Testing second-order perturbation theory for a Coulomb-plus-cubic potential in three dimensions

(a) A particle in three dimensions has H = −∇² + V with V = r³/10 − 8/r (ħ²/2m = 1). E₀ is its lowest energy with angular momentum ℓ = 1. Let C be the energy through second order in P = r³/10. First order is too high and the second-order term is negative, which suggests E₀ ≥ C. Prove or refute this.
(b) As in (a), with V = r³/10 − 12/r and ℓ = 2.

Bounds are rounded outwards (lower ones down, upper ones up), and in the proof C is rounded towards E₀. Gaps and percentages come from the rounded numbers as printed.

(a) Writing ψ = rYf(r), with Y a spherical harmonic, makes f a radial function in 5 dimensions, with ∇²f = f″ + 4f′/r and weight r⁴.

Without P the state is φ = e^(−2r), at energy −4. Averaging over the normalized φ², ⟨rⁿ⁺¹⟩/⟨rⁿ⟩ = (n + 5)/4, so ⟨r²⟩ = 15/8, ⟨r³⟩ = 105/32, ⟨r⁴⟩ = 105/16, ⟨r⁵⟩ = 945/64, ⟨r⁶⟩ = 4725/128 and ⟨r⁷⟩ = 51975/512. Then the first order is ⟨r³/10⟩ = 21/64. The correction gφ solves −∇²g + 4g′ = 21/64 − r³/10, and matching powers gives g = −r⁴/160 − 7r³/480 − 21r²/640. The second order is
  ⟨g(P − 21/64)⟩ = ⟨−r⁷/1600 − 7r⁶/4800 − 21r⁵/6400 + 21r⁴/10240 + 49r³/10240 + 441r²/40960⟩ = −2079/32768 − 441/8192 − 3969/81920 + 441/32768 + 1029/65536 + 1323/65536 = −4767/40960
so C = −4 + 21/64 − 4767/40960 < −3.7882.

For real W(r), integrating ‖f′ + Wf‖² by parts gives H = A†A + U, with A = d/dr + W and U = V + div W − W², where div W = W′ + 4W/r (it is enough to treat f that vanish near r = 0). As A†A ≥ 0, E₀ ≥ inf U, and a number lies under U if the difference can be written with no negative term. With W = kr + b + a/r, U = r³/10 − k²r² − 2bkr − 2ak − b² + 5k + (−2ab + 4b − 8)/r + (3a − a²)/r², and inf U is largest near a = 0.0495, b = 1.85 and k = 0.205. For W = r/5 + 37/20 + 11/(200r),
  div W = 1 + 37/(5r) + 33/(200r²) and W² = r²/25 + 37r/50 + 6889/2000 + 407/(2000r) + 121/(40000r²)
  U = r³/10 − r²/25 − 37r/50 − 4889/2000 − 1607/(2000r) + 6479/(40000r²)
  r²(U + 189/50) = r⁵/10 − r⁴/25 − 37r³/50 + 2671r²/2000 − 1607r/2000 + 6479/40000 = (r − 1/2)²[(1/10)r(r − 4/3)² + (49/150)(r − 227/168)² + 1501/432000] + (1/64)(r − 219/250)² + 1/62500 ≥ 0
so E₀ ≥ −189/50 = −3.78. That exceeds C, so the claim is true here.

Upper bound. The mean energy of any trial state is at least E₀. The state f = e^(−ar) has ⟨rⁿ⁺¹⟩/⟨rⁿ⟩ = (n + 5)/(2a), and kinetic energy a². So ⟨H⟩ = a² + 21/(8a³) − 4a, which has a minimum near a = 2.18, and a = 9/4 gives E₀ ≤ 81/16 + 56/243 − 9 = −14413/3888 < −3.7070.

A more flexible state does better. Take f = (1 − 6r/25)φ with φ = e^(−9r/5), so that f′/φ = 54r/125 − 51/25. Averaging over the normalized φ², ⟨rⁿ⁺¹⟩/⟨rⁿ⟩ = 5(n + 5)/18, so ⟨1/r⟩ = 9/10, ⟨r⟩ = 25/18, ⟨r²⟩ = 125/54, ⟨r³⟩ = 4375/972, ⟨r⁴⟩ = 21875/2187 and ⟨r⁵⟩ = 109375/4374. Then
  norm = ⟨36r²/625 − 12r/25 + 1⟩ = 2/15 − 2/3 + 1 = 7/15
  kinetic = ⟨2916r²/15625 − 5508r/3125 + 2601/625⟩ = 54/125 − 306/125 + 2601/625 = 1341/625
  potential = ⟨18r⁵/3125 − 6r⁴/125 + r³/10 − 288r/625 + 96/25 − 8/r⟩ = 35/243 − 350/729 + 875/1944 − 16/25 + 96/25 − 36/5 = −22663/5832
and E₀ ≤ (1341/625 − 22663/5832)/(7/15) < −3.7293.

So −3.7800 ≤ E₀ ≤ −3.7293, a gap of 1.1% of the kinetic energy (4.65). Numerically (uncertified) E₀ ≈ −3.73288. On the same scale the lower bound misses it by 1.0%, and the upper bounds −3.7070 and −3.7293 by 0.56% and 0.077%. C ≈ −3.78826 lies below the numerical E₀ by 1.2% of that scale.

(b) Writing ψ = r²Yf(r), with Y a spherical harmonic, makes f a radial function in 7 dimensions, with ∇²f = f″ + 6f′/r and weight r⁶.

Without P the state is φ = e^(−2r), at energy −4. Averaging over the normalized φ², ⟨rⁿ⁺¹⟩/⟨rⁿ⟩ = (n + 7)/4, so ⟨r²⟩ = 7/2, ⟨r³⟩ = 63/8, ⟨r⁴⟩ = 315/16, ⟨r⁵⟩ = 3465/64, ⟨r⁶⟩ = 10395/64 and ⟨r⁷⟩ = 135135/256. Then the first order is ⟨r³/10⟩ = 63/80. The correction gφ solves −∇²g + 4g′ = 63/80 − r³/10, and matching powers gives g = −r⁴/160 − 3r³/160 − 9r²/160. The second order is
  ⟨g(P − 63/80)⟩ = ⟨−r⁷/1600 − 3r⁶/1600 − 9r⁵/1600 + 63r⁴/12800 + 189r³/12800 + 567r²/12800⟩ = −27027/81920 − 6237/20480 − 6237/20480 + 3969/40960 + 11907/102400 + 3969/25600 = −233793/409600
so C = −4 + 63/80 − 233793/409600 < −3.783.

For real W(r), integrating ‖f′ + Wf‖² by parts gives H = A†A + U, with A = d/dr + W and U = V + div W − W², where div W = W′ + 6W/r (it is enough to treat f that vanish near r = 0). With W = a, U = r³/10 − a² + (6a − 12)/r, and inf U is largest near a = 2.18. For W = 9/4,
  div W = 27/(2r) and W² = 81/16
  U = r³/10 − 81/16 + 3/(2r)
  r(U + 179/48) = r⁴/10 − 4r/3 + 3/2 = (1/10)(r² − 7/3)² + (7/15)(r − 10/7)² + 1/315 ≥ 0
so E₀ ≥ −179/48 > −3.730. That exceeds C, so the claim is true here.

Upper bound. The state f = e^(−ar) has ⟨rⁿ⁺¹⟩/⟨rⁿ⟩ = (n + 7)/(2a), and kinetic energy a². So ⟨H⟩ = a² + 63/(10a³) − 4a, which has a minimum near a = 2.32, and a = 7/3 gives E₀ ≤ 49/9 + 243/490 − 28/3 = −14963/4410 < −3.392.

So −3.730 ≤ E₀ ≤ −3.392, a gap of 6.4% of the kinetic energy (5.26). Numerically (uncertified) E₀ ≈ −3.4341. On the same scale the lower bound misses it by 5.6%, and the upper by 0.80%. C ≈ −3.7833 lies below the numerical E₀ by 6.6% of that scale.